Lowest level of a decomino with free and hard walls

· A B C ·
D E F G H
I J · · ·

In the union of these 10 unit squares, a particle has the energy ∫|∇ψ|² + ∮αψ², so that ∂ψ/∂n + αψ = 0 on the boundary. Here α = ∞ (hard, ψ = 0) along the right of J; and α = 0 (free, or Neumann) on every other wall. Bound the lowest eigenvalue λ, in the continuum. How does λ respond to a change of one wall?

Bounds are rounded outwards (lower ones down, upper ones up). Gaps come from the printed bounds.

Along a straight run of squares, the energy per unit probability is at least the lowest level of an interval with the same length and end coefficients.

direction | runs | length | α at the ends | level ≥
along x | ABC | 3 | 0, 0 | 0
along x | DEFGH | 5 | 0, 0 | 0
along x | IJ | 2 | 0, ∞ | 0.6168
along y | AEJ | 3 | 0, 0 | 0
along y | BF, CG, DI | 2 | 0, 0 | 0
along y | H | 1 | 0, 0 | 0

No square's two runs are cheaper than A's, so slicing gives only λ ≥ 0.

From above, try a piecewise bilinear ψ with these corner values:

 · 11 12 15 16  ·
 7  8 11 14 18 20
 6  6  0 14 18 20
 6  4  0  ·  ·  ·

Summed over A to J, ∫|∇ψ|² = (52 + 60 + 48 + 16 + 348 + 736 + 96 + 24 + 16 + 160)/6 = 778/3 and ∫ψ² = (3994 + 6114 + 8952 + 1648 + 1560 + 3760 + 9264 + 13008 + 1096 + 304)/36 = 12425/9. So λ ≤ 2334/12425 ≤ 0.1879.

Hersch's method gives each shared edge its own number p, and adds p∫ψ² over that edge to the energy on one side and −p∫ψ² on the other, which changes nothing in total. Each square then separates into intervals with these Robin coefficients at their ends (α at walls), and λ is at least the lowest square's level. The table gives each interval's two coefficients and its ground state, with rounded constants and coordinates measured within the square, and adds up the exact levels, each rounded down.

square | x ends: ground state | y ends: ground state | level ≥
A | (0, −0.12): cosh(0.353x) | (0.23, 0): cos(0.462(1−y)) | −0.1250 + 0.2134 = 0.0884
B | (0.12, −0.12): exp(0.12x) | (0.1, 0): cos(0.311(1−y)) | −0.0144 + 0.0967 = 0.0823
C | (0.12, 0): cos(0.340(1−x)) | (−0.03, 0): cosh(0.174(1−y)) | 0.1153 − 0.0304 = 0.0849
D | (0, −0.09): cosh(0.305x) | (0.19, 0): cos(0.423(1−y)) | −0.0928 + 0.1785 = 0.0857
E | (0.09, −0.41): cosh(0.631x + 0.14) | (1.12, −0.23): sin(0.696y + 0.56) | −0.3983 + 0.4839 = 0.0856
F | (0.41, −0.15): cos(0.427x − 0.76) | (0, −0.1): cosh(0.322y) | 0.1824 − 0.1035 = 0.0789
G | (0.15, −0.08): cos(0.238x − 0.56) | (0, 0.03): cos(0.172y) | 0.0566 + 0.0297 = 0.0863
H | (0.08, 0): cos(0.279(1−x)) | (0, 0): 1 | 0.0779
I | (0, 0.32): cos(0.537x) | (0, −0.19): cosh(0.450y) | 0.2886 − 0.2027 = 0.0859
J | (−0.32, ∞): sin(1.34(1−x)) | (0, −1.12): cosh(1.30y) | 1.7839 − 1.6895 = 0.0944

Hence λ ≥ 0.0779, set by H. Subdividing tightens this. Each row below uses the optimal p on its grid for the lower bound, and Rayleigh–Ritz with piecewise biquadratic functions for the upper one. Graded parts grow as 1:3:5:… from both ends.

parts per side | numbers p | functions | lower | upper | gap/upper | time
1 | 12 | 54 | 0.0834 | 0.1522 | 45% | 8 ms
2 equal | 64 | 188 | 0.0985 | 0.1426 | 31% | 20 ms
4 graded | 288 | 696 | 0.1132 | 0.1335 | 15% | 40 ms
8 graded | 1216 | 2672 | 0.1212 | 0.1300 | 6.8% | 0.1 s
16 graded | 4992 | 10464 | 0.1249 | 0.1286 | 2.9% | 0.6 s

With a single wall changed, the same two methods give these enclosures of λ, for six of the ten walls.

wall | α | lower | upper
top of D | 0 → ∞ | 0.1742 | 0.1806
top of ABC | 0 → ∞ | 0.4679 | 0.4725
right of C | 0 → ∞ | 0.360 | 0.374
bottom of IJ | 0 → ∞ | 0.1439 | 0.1485
left of DI | 0 → ∞ | 0.1561 | 0.1604
top of H | 0 → ∞ | 0.312 | 0.327